Checking a proposed bound for the transverse-field Ising model on a triangle

Each site has a spin ½ with Pauli matrices X, Y, Z, and a string is a product of these. A bound on the lowest eigenvalue E₀ is claimed by adding the numbered lines. Is the proof sound, and is the claim true?
  (a) H = −3Z₁Z₂ − 3Z₁Z₃ − 3Z₂Z₃ − 5X₁ − 5X₂ − 5X₃
    (1) −5X₁ − 3Z₁Z₂ ≥ −√34, as these anticommute
    (2) −5X₂ − 3Z₂Z₃ ≥ −√34, as these anticommute
    (3) −5X₃ − 3Z₁Z₃ ≥ −√34, as these anticommute
    Claim: E₀ ≥ −3√34
  (b) H = −Z₁Z₂ − Z₁Z₃ − Z₂Z₃ − X₁ − X₂ − X₃
    (1) −X₁ − Z₁Z₂ ≥ −√2, as these anticommute
    (2) −X₂ − Z₂Z₃ ≥ −√2, as these anticommute
    (3) −Z₁Z₃ ≥ −1
    Claim: E₀ ≥ −1 − 2√2
  (c) H = 2Z₁Z₂ + 2Z₁Z₃ + 2Z₂Z₃ − X₁ − X₂ − X₃
    (1) 2Z₁Z₂ + 2Z₁Z₃ + 2Z₂Z₃ ≥ −2, as the strings commute, and their product keeps the three terms from all being negative
    (2) −X₂ ≥ −1
    (3) −X₃ ≥ −1
    Claim: E₀ ≥ −4

Proved bounds are rounded outwards (lower ones down, upper ones up). Percentages come from the rounded numbers as printed.

(a) Line by line:
(1) (−5X₁ − 3Z₁Z₂)² = 34, so the minimum is −√34.
(2) (−5X₂ − 3Z₂Z₃)² = 34, so the minimum is −√34.
(3) (−5X₃ − 3Z₁Z₃)² = 34, so the minimum is −√34.
The left sides add up to H. So the proof is sound, and E₀ ≥ −3√34 ≥ −17.4929.

For an upper bound, take the state (unnormalized, with Z = 1 on ↑):
  2|↑↑↑⟩ + |↑↑↓⟩ + |↑↓↑⟩ + |↑↓↓⟩ + |↓↑↑⟩ + |↓↑↓⟩ + |↓↓↑⟩ + 2|↓↓↓⟩ on sites 1, 2 and 3, with ⟨X₁⟩ = ⟨X₂⟩ = ⟨X₃⟩ = 6/7, ⟨Z₁Z₂⟩ = ⟨Z₁Z₃⟩ = ⟨Z₂Z₃⟩ = 3/7
This gives ⟨H⟩ = −3·(3/7) − 3·(3/7) − 3·(3/7) − 5·(6/7) − 5·(6/7) − 5·(6/7) = −117/7 ≤ −16.7142.

Hence −17.4929 ≤ E₀ ≤ −16.7142, a gap of 4.7% of the trial energy's depth below the spectrum's mean (at 0). Numerically (uncertified) E₀ ≈ −16.7178, so the lower bound has over 99% of the slack.

(b) Line by line:
(1) (−X₁ − Z₁Z₂)² = 2, so the minimum is −√2.
(2) (−X₂ − Z₂Z₃)² = 2, so the minimum is −√2.
(3) (−Z₁Z₃)² = 1, so the minimum is −1.
The left sides add up to H − (−X₃), not to H. With the missing term bounded by its size, the argument proves only E₀ ≥ −√2 − √2 − 1 − 1 = −2 − 2√2 ≥ −4.8285, against the claimed −1 − 2√2 ≈ −3.8284.

For an upper bound, take the state:
  3|↑↑↑⟩ + |↑↑↓⟩ + |↑↓↑⟩ + |↑↓↓⟩ + |↓↑↑⟩ + |↓↑↓⟩ + |↓↓↑⟩ + 3|↓↓↓⟩ on sites 1, 2 and 3, with ⟨X₁⟩ = ⟨X₂⟩ = ⟨X₃⟩ = ⟨Z₁Z₂⟩ = ⟨Z₁Z₃⟩ = ⟨Z₂Z₃⟩ = 2/3
This gives ⟨H⟩ = −2/3 − 2/3 − 2/3 − 2/3 − 2/3 − 2/3 = −4. That is below the claimed bound, so the claim is false.

Hence −4.8285 ≤ E₀ ≤ −4, a gap of 21% of the trial energy's depth below the spectrum's mean (at 0). Numerically E₀ ≈ −4.0000, so the lower bound has all of the slack.

(c) Line by line:
(1) (Z₁Z₂)(Z₁Z₃) = Z₂Z₃, so when the first two terms are negative the third is positive. The cheapest term to give up leaves −2.
(2) (−X₂)² = 1, so the minimum is −1.
(3) (−X₃)² = 1, so the minimum is −1.
The left sides add up to H − (−X₁), not to H. With the missing term bounded by its size, the argument proves only E₀ ≥ −2 − 1 − 1 − 1 = −5, against the claimed −4.

For an upper bound, take the state:
  |↑↑↑⟩ + 3|↑↑↓⟩ + 3|↑↓↑⟩ + 3|↑↓↓⟩ + 3|↓↑↑⟩ + 3|↓↑↓⟩ + 3|↓↓↑⟩ + |↓↓↓⟩ on sites 1, 2 and 3, with ⟨X₁⟩ = ⟨X₂⟩ = ⟨X₃⟩ = 6/7, ⟨Z₁Z₂⟩ = ⟨Z₁Z₃⟩ = ⟨Z₂Z₃⟩ = −2/7
This gives ⟨H⟩ = 2·(−2/7) + 2·(−2/7) + 2·(−2/7) − 6/7 − 6/7 − 6/7 = −30/7 ≤ −4.2857. That is below the claimed bound, so the claim is false.

Hence −5 ≤ E₀ ≤ −4.2857, a gap of 17% of the trial energy's depth below the spectrum's mean (at 0). Numerically E₀ ≈ −4.2915, so the lower bound has over 99% of the slack.